The hyperfine ground state of an organic radical with 18 nuclei

A spin 1/2, S₁, has H = Σ A S₁·I (model values, MHz) with 1 × ¹H (I = 1/2, A = 20), 2 × ¹³C (I = 1/2, A = 10), 3 × ¹H (I = 1/2, A = 8), 6 × ¹⁹F (I = 1/2, A = 4), 3 × ¹³C (I = 1/2, A = 3) and 3 × ¹³C (I = 1/2, A = −40). Bound the lowest energy E₀.

Bounds are rounded outwards (lower ones down, upper ones up), term by term in the sums for δ. Errors come from the printed bounds.

E₀ is at least the sum of the minima of H's parts, and for spins a ≤ b a dot product lies between −a(b+1) and ab. Nucleus by nucleus, E₀ ≥ −20×(1/2)×(1/2 + 1) − 2×10×(1/2)×(1/2 + 1) − 3×8×(1/2)×(1/2 + 1) − 6×4×(1/2)×(1/2 + 1) − 3×3×(1/2)×(1/2 + 1) − 3×40×(1/2)×(1/2) = −102.75.

Call the groups' total spins S₂ to S₇. A star of bonds has no sign problem, so by Perron–Frobenius the ground state has each at its largest size, K = 1/2 for S₂, 2×1/2 = 1 for S₃, 3×1/2 = 3/2 for S₄, 6×1/2 = 3 for S₅, 3×1/2 = 3/2 for S₆ and 3×1/2 = 3/2 for S₇. Lieb–Mattis gives its total spin, S = |1/2 + 1 + 3/2 + 3 + 3/2 − 3/2 − 1/2| = 11/2. The collinear state gives E₀ ≤ −(1/2)×(20×1/2 + 10×1 + 8×3/2 + 4×3 + 3×3/2 + 40×3/2) = −54.25, and group by group E₀ ≥ −20×(1/2)×(1/2 + 1) − 10×(1/2)×(1 + 1) − 8×(1/2)×(3/2 + 1) − 4×(1/2)×(3 + 1) − 3×(1/2)×(3/2 + 1) − 40×(1/2)×(3/2) = −76.75.

Slice the couplings into nested layers, each with one coupling to a sum of spins S(…):
  10 S₁·S₂ ≥ −10×(1/2)×(1/2 + 1) = −7.5
  2 S₁·S(2,3) ≥ −2×(1/2)×(3/2 + 1) = −2.5
  4 S₁·S(2,3,4) ≥ −4×(1/2)×(3 + 1) = −8
  S₁·S(2,3,4,5) ≥ −1×(1/2)×(6 + 1) = −3.5
  3 S₁·S(2…6) ≥ −3×(1/2)×(15/2 + 1) = −12.75
  −40 S₁·S₇ ≥ −40×(1/2)×(3/2) = −30
So E₀ ≥ −64.25.

The negative couplings give at least −30, and the positive ones can be treated better. For spin 1/2 and A > 0 the ground state has every group up and the central spin down, mixed with single flip-flops. Its energy is −ΣAK/2 − δ, where the secular equation reads δ = Σ A²K/(2ΣAK + 2δ − A). Here 2ΣAK = 97 and A²K = 20²×1/2 = 200, 10²×1 = 100, 8²×3/2 = 96, 4²×3 = 48, 3²×3/2 = 13.5. The right side falls with δ, so upper and lower bounds alternate, starting from half the largest A:
  δ ≤ 10 gives δ ≥ 200/97 + 100/107 + 96/109 + 48/113 + 13.5/114 ≥ 2.061 + 0.934 + 0.88 + 0.424 + 0.118 = 4.417
  δ ≥ 4.417 gives δ ≤ 200/85.834 + 100/95.834 + 96/97.834 + 48/101.834 + 13.5/102.834 ≤ 2.331 + 1.044 + 0.982 + 0.472 + 0.132 = 4.961
  δ ≤ 4.961 gives δ ≥ 200/86.922 + 100/96.922 + 96/98.922 + 48/102.922 + 13.5/103.922 ≥ 2.3009 + 1.0317 + 0.9704 + 0.4663 + 0.1299 = 4.8992
  δ ≥ 4.8992 gives δ ≤ 200/86.7984 + 100/96.7984 + 96/98.7984 + 48/102.7984 + 13.5/103.7984 ≤ 2.3042 + 1.0331 + 0.9717 + 0.467 + 0.1301 = 4.9061
So E₀ ≥ −30 − (97/4 + 4.9061) = −59.1561.

From above, couple spins of sizes a and b to c (a ⊗ b → c), step by step. In a coupled state Sᵢ acts as gᵢS(X) (projection theorem), with g = 1 at first. Joining X to Y adds the energy G times the product S(X)·S(Y), where G = Σ A gᵢgⱼ over the bonds between them:
  Align S(1,7) to 2: g = 1/4 for spin 1/2 and 3/4 for spin 3/2, inner bonds −40×0.75 = −30.
  Align S(2…6) to 15/2: g = 1/15 for spin 1/2, 2/15 for spin 1, 1/5 for spin 3/2 and 2/5 for spin 3.
  S(1,7) with S(2…6), 2 ⊗ 15/2 → 11/2: product (35.75 − 6 − 63.75)/2 = −17, G = 20×(1/15)×(1/4) + 10×(2/15)×(1/4) + 8×(1/5)×(1/4) + 4×(1/4)×(2/5) + 3×(1/5)×(1/4) = 97/60, energy −1649/60.
So E₀ ≤ −30 − 1649/60 = −3449/60, with S = 11/2.

Diagonalizing 145 states certifies −58.673 ≤ E₀ ≤ −58.672 MHz. Measured from the upper end, and relative to the 4.422 that it gains below the collinear state, the errors are 997% for nuclei, 409% for groups, 126% for layers, 11% for δ and 27% for the coupled state. At total Sᶻ = 11/2, ⟨Sᶻ⟩ ≈ −0.399 for S₁, 0.409 for S₂, 0.908 for S₃, 1.397 for S₄, 2.929 for S₅, 1.478 for S₆ and −1.224 for S₇, which add up to it apart from rounding.